Three-spin clusters in a Heisenberg magnet on a graph of eight sites and twelve bonds

Site i has spin sᵢ and spin vector Sᵢ (ħ = 1). Enclose the lowest eigenvalue E₀ of
  (a) H = 2S₁·S₂ + 3S₂·S₃ + 2S₂·S₄ + 3S₃·S₄ + 3S₃·S₅ + 2S₃·S₆ + S₄·S₆ + 2S₄·S₇ + 2S₄·S₈ + 3S₅·S₆ + 2S₆·S₈ + 3S₇·S₈, with all spins 1/2
  (b) H = 2S₁·S₂ + 3S₂·S₃ + S₂·S₄ + 2S₃·S₄ + S₃·S₅ + S₃·S₆ + 2S₄·S₆ + 3S₄·S₇ + 2S₄·S₈ + 2S₅·S₆ + 2S₆·S₈ + S₇·S₈, with all spins 1/2

Bounds are rounded outwards (lower ones down, upper ones up). Percentages come from the rounded numbers as printed.

(a) Giving each term its own lowest eigenvalue, E₀ ≥ −21. On the doublets of three spins ½, the swaps 2Sᵢ·Sⱼ + ½ act as reflections in mirrors 60° apart. So a cluster with couplings u, v, w has the levels −(u + v + w)/4 ± R/2, with R² = u² + v² + w² − uv − uw − vw, and a quartet at (u + v + w)/4. Split H into these parts:
  2S₁·S₂ + S₂·S₃ has R² = 4 + 1 − 2 = 3, minimum −3/4 − √3/2
  2S₂·S₃ + 2S₂·S₄ + 2S₃·S₄ has R² = 4 + 4 + 4 − 4 − 4 − 4 = 0, minimum −3/2
  (1/2)S₃·S₄ + (1/2)S₃·S₅ has R² = 1/4 + 1/4 − 1/4 = 1/4, minimum −1/2
  (1/2)S₃·S₄ + (1/2)S₃·S₆ + (1/2)S₄·S₆ has R² = 1/4 + 1/4 + 1/4 − 1/4 − 1/4 − 1/4 = 0, minimum −3/8
  (5/2)S₃·S₅ + (3/2)S₃·S₆ + (5/2)S₅·S₆ has R² = 25/4 + 9/4 + 25/4 − 15/4 − 25/4 − 15/4 = 1, minimum −17/8
  (1/2)S₄·S₆ + (1/2)S₆·S₈ has R² = 1/4, minimum −1/2
  2S₄·S₇ + 2S₄·S₈ + 2S₇·S₈ has R² = 0, minimum −3/2
  (1/2)S₅·S₆ + (1/2)S₆·S₈ has R² = 1/4, minimum −1/2
  S₆·S₈ + S₇·S₈ has R² = 1 + 1 − 1 = 1, minimum −1
The shared terms add up: 1 + 2 = 3 for S₂·S₃; 2 + 1/2 + 1/2 = 3 for S₃·S₄; 1/2 + 5/2 = 3 for S₃·S₅; 1/2 + 3/2 = 2 for S₃·S₆; 1/2 + 1/2 = 1 for S₄·S₆; 5/2 + 1/2 = 3 for S₅·S₆; 1/2 + 1/2 + 1 = 2 for S₆·S₈; 2 + 1 = 3 for S₇·S₈. So E₀ ≥ −35/4 − √3/2 ≥ −9.6161.

For an upper bound, take 3a + b, where a = (1,2)(3,4)(5,6)(7,8), b = (1,2)(3,5)(4,7)(6,8) are products of singlets (↑↓ − ↓↑)/√2. Between two of them, Sᵢ·Sⱼ is −3/4 or 3/4 times the overlap if their bonds link i to j in an odd or even number of steps, and otherwise 0. So
  ⟨a|H|a⟩ = (3/4)(−2 − 3 − 3 − 3) = −33/4
  ⟨a|b⟩ = 1/4, ⟨a|H|b⟩ = (3/16)(−2 − 3 − 3 + 2 − 1 − 2 + 2 − 3 − 2 − 3) = −45/16
  ⟨b|H|b⟩ = (3/4)(−2 − 3 − 2 − 2) = −27/4
and ⟨H⟩ = [9·(−33/4) + 6·(−45/16) − 27/4]/[9 + 6·(1/4) + 1] = −783/92 ≤ −8.5108.

Hence −9.6161 ≤ E₀ ≤ −8.5108, a gap of 13% of the trial energy's depth below the spectrum's mean (at 0). Numerically (uncertified) E₀ ≈ −8.8363, so the lower bound has 71% of the slack.

(b) Term by term, E₀ ≥ −33/2. Split H into these parts:
  2S₁·S₂ + 2S₂·S₃ has R² = 4 + 4 − 4 = 4, minimum −2
  S₂·S₃ + S₂·S₄ + S₃·S₄ has R² = 1 + 1 + 1 − 1 − 1 − 1 = 0, minimum −3/4
  S₃·S₄ + S₄·S₇ has R² = 1, minimum −1
  S₃·S₅ + S₃·S₆ + S₅·S₆ has R² = 0, minimum −3/4
  S₄·S₆ + S₄·S₇ has R² = 1, minimum −1
  S₄·S₆ + S₄·S₈ + S₆·S₈ has R² = 0, minimum −3/4
  S₄·S₇ + S₄·S₈ + S₇·S₈ has R² = 0, minimum −3/4
  S₅·S₆ + S₆·S₈ has R² = 1, minimum −1
Here 2 + 1 = 3 for S₂·S₃; 1 + 1 = 2 for S₃·S₄, S₅·S₆, S₄·S₆, S₄·S₈, S₆·S₈; 1 + 1 + 1 = 3 for S₄·S₇. So E₀ ≥ −8.

For an upper bound, take 4a − 4b + 3c + 2d, where a = (1,2)(3,5)(4,7)(6,8), b = (1,5)(2,3)(4,7)(6,8), c = (1,8)(2,3)(4,7)(5,6), d = (1,2)(3,4)(5,6)(7,8). So
  ⟨a|H|a⟩ = (3/4)(−2 − 1 − 3 − 2) = −6
  ⟨a|b⟩ = −1/2, ⟨a|H|b⟩ = (−3/8)(−2 − 3 − 1 − 3 − 2) = 33/8
  ⟨a|c⟩ = 1/4, ⟨a|H|c⟩ = (3/16)(−2 − 3 − 1 + 1 − 3 − 2 − 2) = −9/4
  ⟨a|d⟩ = 1/4, ⟨a|H|d⟩ = (3/16)(−2 − 2 − 1 + 1 − 2 − 3 + 2 − 2 − 2 − 1) = −9/4
  ⟨b|H|b⟩ = (3/4)(−3 − 3 − 2) = −6
  ⟨b|c⟩ = −1/2, ⟨b|H|c⟩ = (−3/8)(−3 − 3 − 2 − 2) = 15/4
  ⟨b|d⟩ = −1/8, ⟨b|H|d⟩ = (−3/32)(−2 − 3 + 1 − 2 − 1 + 1 − 2 − 3 + 2 − 2 − 2 − 1) = 21/16
  ⟨c|H|c⟩ = (3/4)(−3 − 3 − 2) = −6
  ⟨c|d⟩ = 1/4, ⟨c|H|d⟩ = (3/16)(−2 − 3 + 1 − 2 − 3 + 2 − 2 − 1) = −15/8
  ⟨d|H|d⟩ = (3/4)(−2 − 2 − 2 − 1) = −21/4
and ⟨H⟩ = [16·(−6) − 32·(33/8) + 24·(−9/4) + 16·(−9/4) + 16·(−6) − 24·(15/4) − 16·(21/16) + 9·(−6) + 12·(−15/8) + 4·(−21/4)]/[16 − 32·(−1/2) + 24·(1/4) + 16·(1/4) + 16 − 24·(−1/2) − 16·(−1/8) + 9 + 12·(1/4) + 4] = −1245/176 ≤ −7.0738.

Hence −8 ≤ E₀ ≤ −7.0738, a gap of 13% of the trial energy's depth below the spectrum's mean (at 0). Numerically E₀ ≈ −7.2087, so the lower bound has 85% of the slack.